The first gap of a non-separable three-dimensional optical lattice, without searching the zone

An atom in the infinite continuum has H = −(∂x² + ∂y² + ∂z²) + V, of period 2π in each coordinate, with

V = −C₁ − 0.6 C₂ − 0.8 C₃ − 0.1 C₄ − 0.3 C₅ + 0.2 C₆ + 0.4 C₇ − 0.3 C₈
C₁ = cos x
C₂ = cos y
C₃ = cos z
C₄ = cos 2x
C₅ = cos x cos y
C₆ = cos 2z
C₇ = cos x cos y cos z
C₈ = cos 2y cos 2z

All quantities are dimensionless, and Eₙ(k) is the nth Bloch level. Bound Δ = min E₂(k) − max E₁(k).

Bounds are rounded outwards (lower ones down, upper ones up). Percentages and bounds on Δ come from the printed numbers.

First compare with separable potentials. For factors in [−1, 1], a product falls short of 1 by at most the sum of their shortfalls, and is at most the mean of their squares. Both bounds are exact at the origin:

−1 + cos x + cos y ≤ C₅ ≤ 1/2 + (1/4) cos 2x + (1/4) cos 2y
−2 + cos x + cos y + cos z ≤ C₇ ≤ 1/2 + (1/6) cos 2x + (1/6) cos 2y + (1/6) cos 2z
−1 + cos 2y + cos 2z ≤ C₈ ≤ 1/2 + (1/4) cos 4y + (1/4) cos 4z
V ≥ V₋ = −1.1 − 0.6 cos x − 0.175 cos 2x − 0.2 cos y − 0.075 cos 2y − 0.075 cos 4y − 0.4 cos z + 0.2 cos 2z − 0.075 cos 4z
V ≤ V₊ = 0.8 − 1.3 cos x − (1/30) cos 2x − 0.9 cos y − (7/30) cos 2y − 0.8 cos z − (1/30) cos 2z

Their bands are sums of one-dimensional bands, whose edges are periodic or antiperiodic levels. Leaving out the constants:

axis | V₋: band 1 starts above | V₋: band 2 starts above | V₊: band 1 ends below
x | −0.180 | 0.521 | −0.562
y | −0.022 | 0.347 | −0.331
z | −0.071 | 0.400 | −0.221

So E₁ ≤ 0.8 − 0.562 − 0.331 − 0.221 = −0.314 and, exciting along y, E₂ ≥ −1.1 − 0.18 + 0.347 − 0.071 = −1.004. These bounds overlap, so they don't decide whether there is a gap.

Next put walls at x, y, z = ±π. Every Bloch state is allowed by free (Neumann) walls, and every state within hard (Dirichlet) walls obeys any Bloch condition. So at all k, E₂ is at least the second free level N₂, and E₁ at most the first hard level D₁. The box's states separate by parity. Term by term V ≥ −(1×1 + 0.6×1 + 0.8×1 + 0.1×1 + 0.3×1 + 0.2×1 + 0.4×1 + 0.3×1) = −3.7, and subdividing the cell proves V ≥ v = −2.51.

The factor cosⁿ(x/2) vanishes on the walls, and has ⟨−∂x²⟩ = n²/(8n − 4) and ⟨cos hx⟩ = n!²/[(n − h)!(n + h)!]. The product with n = 2, 2 and 1 has kinetic energy 1/3 + 1/3 + 1/4, and ⟨C₁⟩ = 2/3, ⟨C₂⟩ = 2/3, ⟨C₃⟩ = 1/2, ⟨C₄⟩ = 1/6, ⟨C₅⟩ = 4/9, ⟨C₆⟩ = 0, ⟨C₇⟩ = 2/9 and ⟨C₈⟩ = 0. So D₁ ≤ −0.611.

N₂ is the least of the second all-even free level and the other parities' lowest ones.

In large bases of sines and cosines, Ritz's method and a Schur complement, with V ≥ −2.51 on the omitted functions, give:

walls | first function | its energy | lowest level | second level
free | 1 | 0 | [−0.836, −0.835] | [0.458, 0.459]
free | sin(z/2) | 0.65 | [−0.18293, −0.18292] | –
free | sin(y/2) | 0.55 | [−0.125, −0.124] | –
free | sin(x/2) | 0.75 | [0.221, 0.222] | –
free | sin(y/2) sin(z/2) | 1.2 | [0.644, 0.645] | –
free | sin(x/2) sin(z/2) | 1.4 | [0.989, 0.990] | –
free | sin(x/2) sin(y/2) | 1.225 | [0.870, 0.871] | –
free | sin(x/2) sin(y/2) sin(z/2) | 1.825 | [1.575, 1.576] | –
hard | cos(x/2) cos(y/2) cos(z/2) | −0.475 | [−0.67709, −0.67708] | –

So N₂ ≥ −0.18293, from the sin(z/2) level, D₁ ≤ −0.67708, and Δ ≥ 0.49415. Conversely, E₂ ≤ −0.18292 at k = (0, 0, 1/2) and E₁ ≥ −0.67709 at (1/2, 1/2, 1/2), so Δ ≤ 0.49417. Reflected in the walls, a box's states are Bloch states, and here the walls lose nothing within the precision. Smaller bases, with at least one function for each level, fall short of that upper bound on Δ as follows.

kinetic energy up to | free functions | N₂ ≥ | D₁ ≤ | Δ ≥ | relative shortfall | time
1 | 11 | −1.60 | −0.47 | −1.13 | 329% | 64 ms
2.5 | 35 | −0.34 | −0.47 | 0.13 | 74% | 0.3 s
5 | 78 | −0.198 | −0.670 | 0.472 | 4.5% | 0.2 s
10 | 184 | −0.18321 | −0.67649 | 0.49328 | 0.18% | 94 ms
20 | 471 | −0.18293 | −0.67708 | 0.49415 | 0.0040% | 0.2 s

Moving one pair of walls to 0 and 2π gives N₂ ≥ −0.81 and D₁ ≤ 0.34 for x; N₂ ≥ −0.776 and D₁ ≤ −0.047 for y; N₂ ≥ −0.768 and D₁ ≤ −0.122 for z. Each of these fails to separate the bands.